Weighted clusters for a compass–Γ-type model on a partly bond-decorated square-octagon lattice, K = (1, 1, 1), Γ = 0.5

Spins 1/2 with Pauli matrices σ = (X, Y, Z) sit on the infinite square-octagon lattice with an extra site on each bond of one kind. Its 2D cell has six sites (A1 to A4, B1, B2), and B2(0,−1) is B2 shifted by (0,−1) cells. Each cell's eight bonds form three symmetry classes:
class 1, K₁ = 1: x-bonds A1–A3, A2–A4 (original bonds, making dimers)
class 2, K₂ = 1: y-bond A1–A2; z-bond A3–A4 (original bonds, making dimers)
class 3, K₃ = 1: y-bonds A1–B2(0,−1), A2–B1; z-bonds A3–B1(1,0), A4–B2 (making three-site paths)
H = Σ K σᵞᵢσᵞⱼ + Γ Σ (σᵅᵢσᵝⱼ + σᵝᵢσᵅⱼ) counts each bond once, with Γ = 0.5. Here γ is the bond's own axis, and α and β are the other two. Bound the ground-state energy per site, e.

Bounds are rounded outwards (lower ones down, upper ones up). Gaps and percentages come from the printed numbers.

Let k₁, k₂, k₃ be the means of ⟨σᵞσᵞ⟩ over each class and g₁, g₂, g₃ those of ⟨σᵅσᵝ + σᵝσᵅ⟩ over each class. Then e = (1/3)k₁ + (1/3)k₂ + (2/3)k₃ + (1/6)g₁ + (1/6)g₂ + (1/3)g₃. A symmetry that permutes the bonds' axes permutes X, Y and Z with them, by a rotation that includes time reversal if the permutation is odd. One bond is diagonal in Bell states, with levels −1, −1, 0, 2. Term by term, e ≥ −(4/3) × 1 > −1.3334.

Any state bounds e from above. These repeat a unit along the given cell vectors, perhaps with commuting or disjoint gates on top, so that interval arithmetic can evaluate them on the infinite lattice.
optimized unit | repeated by | e ≤
six unentangled spins | (1,0) (0,1) | −1.0109
six spins with 8 commuting gates exp(−iθSᶻSᶻ), one a bond, in local axes | (1,0) (0,1) | −1.0219
two 12-site clusters | (2,2) (1,−1) | −1.0235
one 12-site cluster joined by three 4-site gates | (1,0) (0,2) | −1.0251

For Anderson's cluster bound, spread one cell's total couplings, 2 for k₁, 2 for k₂, 4 for k₃, 1 for g₁, 1 for g₂ and 2 for g₃, over the matching terms in a cluster, to make an operator W. Averaged over its symmetry copies, ⟨W⟩ = 6e in the ground state, so e ≥ λ/6 for its lowest eigenvalue λ. The weights can be tuned, and other terms added with weights that cancel over equivalent places, since neither changes that average. These are four of 28 clusters tried with tuned weights, each the best trade-off of bound and simplicity in its size range, except III, picked as a weaker contrast:
I, A1 with its three neighbours and two further sites: A1, B2(0,−1), A2, A3, A4, A4(0,−1)
II, a class-2 bond with its four neighbours and two further sites: A1, A2, A3, A4, B1, B2(0,−1), A3(−1,0), A4(0,−1)
III, a square with its four neighbours: A1, A2, A4, A3, B1, B2, B1(1,0), B2(0,−1)
IV, a class-2 bond with its four neighbours and four further sites: A1, A2, A3, A4, B1, B2(0,−1), A3(−1,0), A4(0,−1), A1(−1,0), A2(0,−1)

The table has certified lower bounds on e, with the number of free weights in brackets. The gap is from a row's best bound to the best trial state's energy, relative to that energy's magnitude, 1.0251.
cluster | sites | bonds by class | equal weights | tuned weights | added pair terms | gap | seconds
I | 6 | 2+2+2 | −1.0764 | −1.0654 (6) | −1.0494 (51) | 2.4% | 0.5
II | 8 | 2+2+4 | −1.0667 | −1.0513 (4) | −1.0430 (26) | 1.7% | 0.9
III | 8 | 2+2+4 | −1.1776 | none free | none free | 15% | <0.1
IV | 10 | 4+2+4 | −1.1175 | −1.0441 (6) | not run | 1.9% | 2
On II, tuned weights close 37% of the gap from −1.0667 and added pair terms 20%. The 6 sites of I beat the 8 of III by 0.1282.

Number the sites of II from 1 to 8. Each row's terms share its weight evenly.
for | terms | equal weight | mean in a ground state of that W | tuned weight
k₁ | 1–3, 2–4 | 2 | −0.281 | 2
k₂ | 1–2 | 1 | −0.905 | 1.3
k₂ | 3–4 | 1 | −0.918 | 0.7
k₃ | 1–6, 2–5 | 2 | −0.795 | 2.8
k₃ | 5–7, 6–8 | 2 | −0.571 | 1.2
g₁ | 1–3, 2–4 | 1 | −0.718 | 1
g₂ | 1–2 | 0.5 | −0.021 | 0.6
g₂ | 3–4 | 0.5 | −0.023 | 0.4
g₃ | 1–6, 2–5 | 1 | −0.115 | 2
g₃ | 5–7, 6–8 | 1 | −0.427 | 0
Equal weights let k₃ be −0.795 on 1–6 but −0.571 on the equivalent 5–7. Tuning gives these two terms the weights 1.4 and 0.60, and both means become −0.671 in a mixture of the tuned W's lowest states. With these rounded weights, interval Cholesky factorization proves W ≥ −6.3084, so e ≥ −1.0514. The table's −1.0513 comes from a separate certificate, with the weights tuned to seven decimals.

That optimum still tells apart operators that the lattice makes equivalent. Added terms equalize the set below, the best of up to four tried, using one of the 22 further free weights.
added terms | mean beforehand | weight
X₁Z₆, X₂Z₅ | −0.361 | 0.23
Y₅X₇, Y₆X₈ | −0.747 | −0.23
The ten earlier weights are now 2, 1.32, 0.68, 2.28, 1.72, 1, 0.67, 0.33, 1.19, 0.81. With this rounding, W ≥ −6.2606, so e ≥ −1.0435, a gain of 0.0079. The table's −1.0430 comes from a separate certificate, with all 26 free weights tuned to seven decimals.

The best lower bound is the table's entry for II with added pair terms, whose certificate isn't printed. So −1.0430 ≤ e ≤ −1.0251, which is 0.0142 to 0.0321 below the unentangled state's −1.0109. Diagonalizing 12 sites with periods (1,0) (0,2) gives an uncertified −1.0241, which the upper bound rules out for the infinite lattice.
uncertified mean | optimum of cluster II | best trial state | difference × coefficient in e
k₁ | −0.4037 | −0.2608 | 0.0476
k₂ | −0.7740 | −0.8454 | −0.0238
k₃ | −0.6681 | −0.6610 | 0.0047
g₁ | −0.5870 | −0.7354 | −0.0247
g₂ | −0.1120 | −0.0827 | 0.0049
g₃ | −0.2653 | −0.2384 | 0.0090
The last column adds up to 0.0177, which differs from cluster II's gap of 0.0179 owing to rounding.

Retuning cluster II, without added terms, at other values of Γ gives these bounds, beside some of its uncertified means:
Γ | e ≥ | g₁ | g₂ | g₃
−0.1 | −0.9174 | 0.54 | 0.02 | 0.08
0.1 | −0.9171 | −0.54 | −0.002 | −0.08
0.3 | −0.9748 | −0.57 | −0.03 | −0.20
0.7 | −1.1434 | −0.65 | −0.20 | −0.32
0.9 | −1.2558 | −0.69 | −0.42 | −0.46
1.3 | −1.6772 | −0.59 | −1.11 | −1.03
Used as a trial state at another Γ, the original ground state has energy e + ((1/3)g₁ + (1/3)g₂ + (2/3)g₃)(Γ − 0.5), which can't be below that row's bound. Since e ≤ −1.0251, Γ = 0.9 gives (1/3)g₁ + (1/3)g₂ + (2/3)g₃ ≥ (−1.2558 + 1.0251)/0.4 ≥ −0.577 and Γ = 0.1 gives (1/3)g₁ + (1/3)g₂ + (2/3)g₃ ≤ (−0.9171 + 1.0251)/(−0.4) ≤ −0.270.